Choosing moments to bound the energy of a C₁₄H₁₄ non-Kekulé diradical with one hexagon in the Pariser–Parr–Pople model

The molecule is C₁₄H₁₄, with the SMILES [CH2]C=C(C=C)C([CH2])=Cc1ccccc1. Its 14 carbons, numbered in that order, have one π orbital each, and the 14 bonds are 1–2–3–4–5, 6–7, 8–9–…–14, 3–6, 6–8 and 9–14. The Hamiltonian is H = −t Σ hᵢⱼ + U Σ nᵢ↑nᵢ↓ + Σ Vᵢⱼ(nᵢ − 1)(nⱼ − 1), where hᵢⱼ = Σσ (c†ᵢσ cⱼσ + h.c.) hops along a bond. Here t = 2.4 eV and U = 11.26 eV. The geometry is idealized as flat, with bonds of 1.4 Å, regular rings, radial bonds from the rings and 120° angles in the chains; 1–2–3–6, 6–3–4–5, 2–3–6–7, 3–6–8–9 and 6–8–9–14 are trans. The last sum has each pair of atoms once. At r Å apart, Vᵢⱼ is Ohno's form U/√(1 + (Ur/14.4)²) rounded to 0.01 eV, which at the shortest distances gives 7.59 eV at 1.40 Å, 5.25 eV at 2.425 Å and 4.68 eV at 2.80 Å.

E₀ is the lowest energy of this finite lattice model with 14 π electrons. Which of 11 families of constraints raise a lower bound on it most cheaply?

Bounds are rounded outwards (lower ones down, upper ones up). Unless stated otherwise, gaps and percentages come from the printed numbers.

The Hückel levels are ±5.367, ±4.800, ±3.394, ±2.400 (three times) and 0 (twice) eV, so 14 free electrons leave an open shell, with two in the two orbitals at 0 eV, at a total of −41.52 eV. With the interaction, the best determinant found, with Sᶻ = 1, gives E₀ ≤ −28.231 eV, and a matrix-product state of bond dimension 200 gives E₀ ≤ −29.865 eV. Their difference, 1.634 eV, serves as the correlation energy.

A ground state makes the matrix ⟨A†B⟩ positive semidefinite for A, B in any list of operators, and has ⟨A†(Σnᵢ − 14)⟩ = 0, so the least ⟨H⟩ under these conditions is a lower bound. The first list has 1, cᵢσ, nᵢ, nᵢ↑nᵢ↓, cᵢ↑cᵢ↓, the spins Sᵢ and their adjoints. Averaging over spin rotations and particle–hole conjugation leaves 426 unknown moments, and the bound is −41.522 eV, which up to rounding is no better than dropping the interaction. No state has the optimal moments found. They make atom 2 empty, single and double with probabilities p₀ = 0.000, p₁ = 1.000 and p₂ = 0.000, for which Cauchy–Schwarz limits √(⟨h₁₂⟩² + ⟨h₂₃⟩²) to √(8p₁)(√p₀ + √p₂) = 0.00, yet they have √(1.644² + 1.034²) = 1.94.

At atom 3 the equations of motion are
  [c₃↑, H] = −2.4c₂↑ − 2.4c₄↑ − 2.4c₆↑ + 11.26n₃↓c₃↑ + φc₃↑,
  [n₃↓c₃↑, H] = 11.26n₃↓c₃↑ + φn₃↓c₃↑ − 2.4(n₃↓c₂↑ − S⁻₃c₂↓ + c†₂↓c₃↑c₃↓) − 2.4(n₃↓c₄↑ − S⁻₃c₄↓ + c†₄↓c₃↑c₃↓) − 2.4(n₃↓c₆↑ − S⁻₃c₆↓ + c†₆↓c₃↑c₃↓),
where φ = 7.59(n₂ − 1) + 7.59(n₄ − 1) + 7.59(n₆ − 1) + 5.25(n₁ − 1) + … is the potential of the other atoms.
They suggest some of these 11 candidates, each taken together with adjoints, spin-rotated images and i ↔ j:
- Hubbard operators: nᵢ↓cᵢ↑ on the 14 atoms
- spin-flip hops: c†ᵢ↑cⱼ↓ on the 14 bonds
- singlet pairs: cᵢ↑cⱼ↓ − cᵢ↓cⱼ↑ on the 14 bonds
- spin-dressed electrons: Sᶻᵢcⱼ↑ + S⁻ᵢcⱼ↓ on the 14 bonds
- charge-dressed electrons: nᵢcⱼ↑ on the 14 bonds
- pair-dressed holes: c†ⱼ↓cᵢ↑cᵢ↓ on the 14 bonds
- spin-3/2 operators: S⁺ᵢcⱼ↓ on the 14 bonds
- spin twists: Sᵢ×Sⱼ on the 14 bonds
- distant charge dressings: nᵢcₖ↑ on the 17 pairs i, k two bonds apart
- distant pairs: cᵢσ cₖσ′ on the 17 pairs i, k two bonds apart
- two-site density matrices: ρ ⪰ 0 on the 14 bonds

Each round tries every candidate left. The table gives the share of the remaining gap that it closes, and in brackets the moments that it adds. Of those that close at least 2% and a third of the round's largest share, the best per added moment is kept. A row ends when its family is kept, and too large means over 3500 moments. We stop after six rounds. Figures for sets whose bounds aren't printed use unrounded values.

candidate | round 1 | round 2 | round 3 | round 4 | round 5 | round 6
Hubbard operators | 49% (134) | 39% (120)
spin-flip hops | 2% (182) | 9% (182) | 0% (182) | 0% (182) | 0% (182) | 1% (165)
singlet pairs | 27% (91) | 9% (91) | 0% (91) | 0% (91) | 0% (91) | 0% (74)
spin-dressed electrons | 0% (347) | 26% (333) | 23% (501) | 26% (797) | 29% (1125)
charge-dressed electrons | 39% (347) | 23% (333) | 44% (501)
pair-dressed holes | 29% (316) | 13% (316) | 2% (484) | 20% (797) | 17% (1125) | too large
spin-3/2 operators | 0% (213) | 4% (199) | 0% (199) | 0% (199) | 0% (199) | 2% (148)
spin twists | 0% (91) | 7% (91) | 0% (91) | 0% (91) | 0% (91) | 0% (91)
distant charge dressings | 0% (460) | 5% (460) | 27% (658) | 38% (1005)
distant pairs | 0% (510) | 2% (510) | 0% (476) | 0% (476) | 0% (446) | too large
two-site density matrices | 21% (14)

round | added | moments | largest block | seconds for the kept set | E₀ ≥ | gap/correlation energy
1 | two-site density matrices | 440 | 15 | 0.3 | −39.126 | 567%
2 | Hubbard operators | 560 | 28 | 0.4 | −35.519 | 346%
3 | charge-dressed electrons | 1061 | 56 | 1.3 | −33.036 | 194%
4 | distant charge dressings | 2066 | 90 | 3.9 | −31.819 | 120%
5 | spin-dressed electrons | 3191 | 118 | 14 | −31.257 | 85%
6 | spin-3/2 operators | 3339 | 118 | 14 | −31.226 | 83%

The spin-dressed electrons work together with the two-site density matrices: they raise the bound by under 0.001 eV in round 1, but by 2.453 eV in round 2. Once the Hubbard operators are in, the gain from pair-dressed holes falls from 1.206 eV to 0.138 eV. Leaving one family out of the final set multiplies its gap by 1.00 (two-site density matrices), 1.75 (Hubbard operators), 2.6 (charge-dressed electrons), 1.67 (distant charge dressings), 1.44 (spin-dressed electrons) and 1.02 (spin-3/2 operators).

Here are some uncertified moments of the optima found, beside the trial state's. Spin correlations are left out where the energy needn't fix them yet.

moment | round 1 | round 2 | round 6 | trial state
⟨n₁↑n₁↓⟩ | 0.092 | 0.132 | 0.144 | 0.145
⟨n₂↑n₂↓⟩ | 0.092 | 0.194 | 0.189 | 0.187
⟨n₃↑n₃↓⟩ | 0.051 | 0.205 | 0.184 | 0.176
⟨n₄↑n₄↓⟩ | 0.091 | 0.193 | 0.188 | 0.187
⟨n₅↑n₅↓⟩ | 0.091 | 0.130 | 0.144 | 0.145
⟨h₁₂⟩ | 1.525 | 1.575 | 1.552 | 1.576
⟨h₂₃⟩ | 1.126 | 1.039 | 0.973 | 0.942
⟨h₃₄⟩ | 1.141 | 1.042 | 0.984 | 0.945
⟨h₃₆⟩ | 0.888 | 0.865 | 0.908 | 0.799
⟨h₄₅⟩ | 1.513 | 1.571 | 1.547 | 1.573
⟨S₁·S₂⟩ | – | – | −0.364 | −0.377
⟨S₂·S₃⟩ | – | – | −0.157 | −0.148
⟨S₃·S₄⟩ | – | – | −0.160 | −0.148
⟨S₃·S₆⟩ | – | – | −0.137 | −0.110

The mean occupations per one-electron orbital, each rounded on its own, are:

level | round 1 | round 2 | round 6 | trial state
−5.367 | 1.996 | 1.996 | 1.980 | 1.975
−4.800 | 1.994 | 1.994 | 1.977 | 1.972
−3.394 | 1.997 | 1.987 | 1.958 | 1.942
−2.400 | 1.998 | 1.970 | 1.930 | 1.923
0.000 | 1.000 | 1.000 | 1.000 | 1.000
2.400 | 0.002 | 0.030 | 0.070 | 0.077
3.394 | 0.003 | 0.013 | 0.042 | 0.058
4.800 | 0.006 | 0.006 | 0.023 | 0.029
5.367 | 0.004 | 0.004 | 0.020 | 0.025

With the multipliers checked in interval arithmetic, the families kept give −31.226 ≤ E₀ ≤ −29.865 eV. For the plain Hubbard model on the same graph, in units of t, here is the bracket with the first list and Hubbard operators, and the share of it that one more family closes.

model | Hubbard, U = 1t | Hubbard, U = 2t | Hubbard, U = 4t
E₀ ≤ | −14.216 | −11.647 | −7.981
E₀ ≥ | −14.589 | −12.414 | −9.321
spin-flip hops | 0% | 0% | 0%
singlet pairs | 0% | 0% | 0%
spin-dressed electrons | 62% | 59% | 54%
charge-dressed electrons | 16% | 19% | 20%
pair-dressed holes | 11% | 9% | 7%
spin-3/2 operators | 0% | 0% | 0%
spin twists | 0% | 0% | 0%
distant charge dressings | 13% | 8% | 3%
distant pairs | 0% | 0% | 0%
two-site density matrices | 0% | 0% | 0%